Building Bazley's bound for ¹Σ⁺, ³Σ⁺, ³Π and ¹Π in LiHe³⁺ at R = 0.6 bohr

Two electrons move in the continuum around fixed nuclei: Li and He are a distance R apart, where R = 0.6. In atomic units Ĥ = h₁ + h₂ + 1/r₁₂, with h = −∇²/2 − 3/r_Li − 2/r_He. Energies omit the nuclear repulsion, 6/0.6 = 10. The point group is C∞v, of whose rotations about the z axis only multiples of 45° are used to sort the states. In each of the sectors ¹Σ⁺ (totally symmetric), ³Σ⁺, ³Π (transforming like x) and ¹Π, the levels are E₀ ≤ E₁ ≤ …, with each multiplet counted once. Which configurations carry the lower bound on E₀?

Bounds are rounded outwards (lower ones down, upper ones up). Gaps and percentages come from the printed numbers.

The states of h below −0.63 are counted by the eigenvalues above 1 of its Birman–Schwinger kernel. Expanding that in 1300 Sturmians, with a bound on the rest, shows that eigenvalue number 31 is at most 0.922, so there are only 30: 10×σ + 6×π + 3×δ + φ. Gaussian orbitals |i⟩ approximate those, and 3×π + 3×σ + δ more, marked °, allow for correlation. Bounds on their residuals prove h ≥ Σ eᵢ|i⟩⟨i| − 0.63(1 − P), where P projects on all 41. These are the main ones used below, with their radius about the centre of charge, their mean inverse distance from each kind of centre (which shows where they sit) and their e:

orbital | √⟨r²⟩ | ⟨1/r_Li⟩ | ⟨1/r_He⟩ | e
1σ | 0.526 | 2.99 | 2.09 | −8.038
2σ | 0.916 | 1.59 | 1.86 | −3.826
1π | 1.22 | 1.07 | 1.02 | −2.836
3σ | 1.63 | 0.93 | 0.80 | −2.464
4σ | 2.4 | 0.62 | 0.68 | −1.552
2π | 2.2 | 0.57 | 0.57 | −1.406
3π | 2.9 | 0.50 | 0.49 | −1.303
6σ | 3.4 | 0.45 | 0.41 | −1.182
7σ | 4.5 | 0.34 | 0.36 | −0.845
6π | 5.1 | 0.29 | 0.28 | −0.745
10σ | 5.7 | 0.27 | 0.25 | −0.691
7π° | 3.2 | 0.67 | 0.63 | −0.246
11σ° | 1.9 | 1.83 | 2.71 | 0.012
8π° | 1.8 | 1.22 | 1.37 | 0.079
12σ° | 1.6 | 1.67 | 1.63 | 0.182
13σ° | 1.9 | 2.82 | 1.29 | 0.366
9π° | 0.93 | 2.26 | 1.60 | 3.616

Without repulsion a configuration has its bare energy, the sum of its e. A state with an electron outside P is only known to lie above −8.038 − 0.63 = −8.668, a ceiling on every bound from these orbitals. Bazley's projection restores part of the repulsion: by Cauchy–Schwarz, 1/r₁₂ is at least the operator that is (Q r₁₂ Q)⁻¹ on a set Q of configurations and 0 elsewhere, so that replacement lowers every level. A bound is set either by an eigenvalue of the matrix inside Q or by something left outside. Q starts from the lowest configuration. Each later step adds the lowest one outside if that holds the bound down, and otherwise the one that gains most at that step. The first few give a certificate: with their bare energies D on a diagonal and a rounded matrix M ≥ Q r₁₂ Q, completing squares in D + M⁻¹ − x leaves as many negative ones as there are eigenvalues below x. That is done with the exact M⁻¹ and shown rounded, without terms under 0.0005, and rounding M and x can leave it a little below the table's row for the same configurations. The conclusions use each table's last row, and not these short certificates.

¹Σ⁺ has 13·14/2 (σ⊗σ) + 9·10/2 (π⊗π) + 4·5/2 (δ⊗δ) + 1·2/2 (φ⊗φ) = 147 configurations. From above, 256 correlated Gaussians give −14.1922, which leaves 1.8838 to recover from bare (1σ)².

added to Q | its bare energy | bound set by | E₀ ≥ | recovered
(1σ)² | −8.038 − 8.038 = −16.076 | Q's matrix | −14.576 | 79.6%
1σ 3σ | −8.038 − 2.464 = −10.502 | Q's matrix | −14.535 | 81.8%
1σ 13σ° | −8.038 + 0.366 = −7.672 | Q's matrix | −14.501 | 83.6%
1σ 6σ | −8.038 − 1.182 = −9.220 | Q's matrix | −14.479 | 84.8%
1σ 10σ | −8.038 − 0.691 = −8.729 | Q's matrix | −14.456 | 86.0%
(2σ)² | −3.826 − 3.826 = −7.652 | Q's matrix | −14.439 | 86.9%
2σ 11σ° | −3.826 + 0.012 = −3.814 | Q's matrix | −14.430 | 87.4%
all 147 |  | Q's matrix | −14.308 | 93.9%

For the first three, with x = −14.503:

rows of M | rows of M⁻¹, to four decimals | diagonal of D + M⁻¹ − x
0.667  −0.178  −0.122 | 1.5871  0.2075  0.1777 | 0.0141
−0.178  1.570  −0.243 | 0.2075  0.6820  0.1391 | 4.6830
−0.122  −0.243  1.373 | 0.1777  0.1391  0.7688 | 7.5998

The quadratic form is about 7.600(v₃ + 0.023v₁ + 0.018v₂)² + 4.680(v₂ + 0.044v₁)² + 0.0011v₁². Outside Q nothing is below 1σ 2σ at −11.864, so E₀ ≥ −14.503, against the table's −14.501.

³Σ⁺ has 13·12/2 (σ⊗σ) + 9·8/2 (π⊗π) + 4·3/2 (δ⊗δ) = 120 configurations. From above, 256 correlated Gaussians give −10.8137, which leaves 1.0503 to recover from bare 1σ 2σ.

added to Q | its bare energy | bound set by | E₀ ≥ | recovered
1σ 2σ | −8.038 − 3.826 = −11.864 | Q's matrix | −10.941 | 87.9%
1σ 4σ | −8.038 − 1.552 = −9.590 | Q's matrix | −10.926 | 89.3%
2σ 3σ | −3.826 − 2.464 = −6.290 | Q's matrix | −10.913 | 90.5%
1σ 11σ° | −8.038 + 0.012 = −8.026 | Q's matrix | −10.900 | 91.8%
1σ 7σ | −8.038 − 0.845 = −8.883 | Q's matrix | −10.890 | 92.7%
2σ 12σ° | −3.826 + 0.182 = −3.644 | Q's matrix | −10.882 | 93.5%
2σ 13σ° | −3.826 + 0.366 = −3.460 | Q's matrix | −10.878 | 93.9%
all 120 |  | Q's matrix | −10.834 | 98.1%

For the first three, with x = −10.914:

rows of M | rows of M⁻¹, to four decimals | diagonal of D + M⁻¹ − x
1.084  −0.233  −0.182 | 0.9572  0.0919  0.0890 | 0.0072
−0.233  2.322  0.109 | 0.0919  0.4407  −0.0170 | 1.7647
−0.182  0.109  1.845 | 0.0890  −0.0170  0.5518 | 5.1758

The quadratic form is about 5.176(v₃ + 0.017v₁ − 0.003v₂)² + 1.765(v₂ + 0.052v₁)² + 0.0009v₁². Outside Q nothing is below 1σ 3σ at −10.502, so E₀ ≥ −10.914, against the table's −10.913.

³Π has 13·9 (σ⊗π) + 9·4 (π⊗δ) + 4·1 (δ⊗φ) = 157 configurations. From above, 256 correlated Gaussians give −9.9887, which leaves 0.8853 to recover from bare 1σ 1π.

added to Q | its bare energy | bound set by | E₀ ≥ | recovered
1σ 1π | −8.038 − 2.836 = −10.874 | Q's matrix | −10.089 | 88.7%
1σ 3π | −8.038 − 1.303 = −9.341 | Q's matrix | −10.072 | 90.6%
1π 3σ | −2.836 − 2.464 = −5.300 | Q's matrix | −10.063 | 91.6%
1σ 7π° | −8.038 − 0.246 = −8.284 | Q's matrix | −10.056 | 92.4%
1σ 6π | −8.038 − 0.745 = −8.783 | Q's matrix | −10.046 | 93.5%
1σ 9π° | −8.038 + 3.616 = −4.422 | Q's matrix | −10.039 | 94.3%
1π 13σ° | −2.836 + 0.366 = −2.470 | Q's matrix | −10.037 | 94.5%
all 157 |  | Q's matrix | −10.000 | 98.7%

For the first three, with x = −10.065:

rows of M | rows of M⁻¹, to four decimals | diagonal of D + M⁻¹ − x
1.275  −0.338  −0.175 | 0.8202  0.1007  0.0669 | 0.0112
−0.338  2.728  0.039 | 0.1007  0.3790  0.0014 | 1.1030
−0.175  0.039  2.087 | 0.0669  0.0014  0.4847 | 5.2497

The quadratic form is about 5.250(v₃ + 0.013v₁)² + 1.103(v₂ + 0.091v₁)² + 0.0011v₁². Outside Q nothing is below 1σ 2π at −9.444, so E₀ ≥ −10.065, against the table's −10.063.

¹Π has 13·9 (σ⊗π) + 9·4 (π⊗δ) + 4·1 (δ⊗φ) = 157 configurations. From above, 256 correlated Gaussians give −9.8612, which leaves 1.0128 to recover from bare 1σ 1π.

added to Q | its bare energy | bound set by | E₀ ≥ | recovered
1σ 1π | −8.038 − 2.836 = −10.874 | Q's matrix | −10.012 | 85.1%
1σ 3π | −8.038 − 1.303 = −9.341 | Q's matrix | −9.986 | 87.7%
1σ 9π° | −8.038 + 3.616 = −4.422 | Q's matrix | −9.969 | 89.4%
1σ 7π° | −8.038 − 0.246 = −8.284 | Q's matrix | −9.950 | 91.2%
1σ 6π | −8.038 − 0.745 = −8.783 | Q's matrix | −9.928 | 93.4%
2σ 8π° | −3.826 + 0.079 = −3.747 | Q's matrix | −9.924 | 93.8%
2σ 2π | −3.826 − 1.406 = −5.232 | Q's matrix | −9.920 | 94.2%
all 157 |  | Q's matrix | −9.888 | 97.4%

For the first three, with x = −9.97:

rows of M | rows of M⁻¹, to four decimals | diagonal of D + M⁻¹ − x
1.160  −0.382  −0.133 | 0.9275  0.1393  0.1709 | 0.0235
−0.382  2.710  −0.135 | 0.1393  0.3929  0.0860 | 1.0219
−0.133  −0.135  0.832 | 0.1709  0.0860  1.2432 | 6.7912

The quadratic form is about 6.791(v₃ + 0.025v₁ + 0.013v₂)² + 1.021(v₂ + 0.134v₁)² + 0.0008v₁². Outside Q nothing is below 1σ 2π at −9.444, so E₀ ≥ −9.97, against the table's −9.969.

Taking out of the full Q every configuration with an orbital of one symmetry lowers the bounds by:

orbitals | ¹Σ⁺ | ³Σ⁺ | ³Π | ¹Π
σ | 1.768 (to bare (1σ)²) | 1.030 (to bare 1σ 2σ) | 0.874 (to bare 1σ 1π) | 0.986 (to bare 1σ 1π)
π | 0.063 | 0.012 | 0.874 (to bare 1σ 1π) | 0.986 (to bare 1σ 1π)
δ | 0.001 | under 0.001 | 0.011 | 0.020
φ | under 0.001 | unused | under 0.001 | under 0.001

The full bounds took 23 s. In the vector that attains each (uncertified), the slack comes from the projected repulsion and from replacing h by e. Those two parts reach from the unrounded bound up to that vector's own true energy, and so need not add up to the gap to the Gaussians' upper bound. That gap is also given relative to the ionization energy (the ion's ground energy, from a separate trial function, less this level's upper bound: −8.036 + 14.192 = 6.156 for ¹Σ⁺, −8.036 + 10.813 = 2.777 for ³Σ⁺, −8.036 + 9.988 = 1.952 for ³Π, −8.036 + 9.861 = 1.825 for ¹Π).

sector | leading weights | true − projected repulsion | ⟨h₁ + h₂⟩ − bare | gap
¹Σ⁺ | (1σ)² 0.990, 1σ 3σ 0.0042, 1σ 13σ° 0.0015 | 1.8138 − 1.6987 = 0.1151 | 0.0116 | 0.1158 (1.9%)
³Σ⁺ | 1σ 2σ 0.988, 1σ 4σ 0.0066, 1σ 11σ° 0.0016 | 1.0089 − 0.9944 = 0.0145 | 0.0111 | 0.0203 (0.73%)
³Π | 1σ 1π 0.974, 1σ 3π 0.019, 1σ 7π° 0.0023 | 0.8343 − 0.8260 = 0.0083 | 0.0047 | 0.0113 (0.58%)
¹Π | 1σ 1π 0.947, 1σ 3π 0.041, 1σ 7π° 0.0050 | 0.9148 − 0.8879 = 0.0269 | 0.0053 | 0.0268 (1.5%)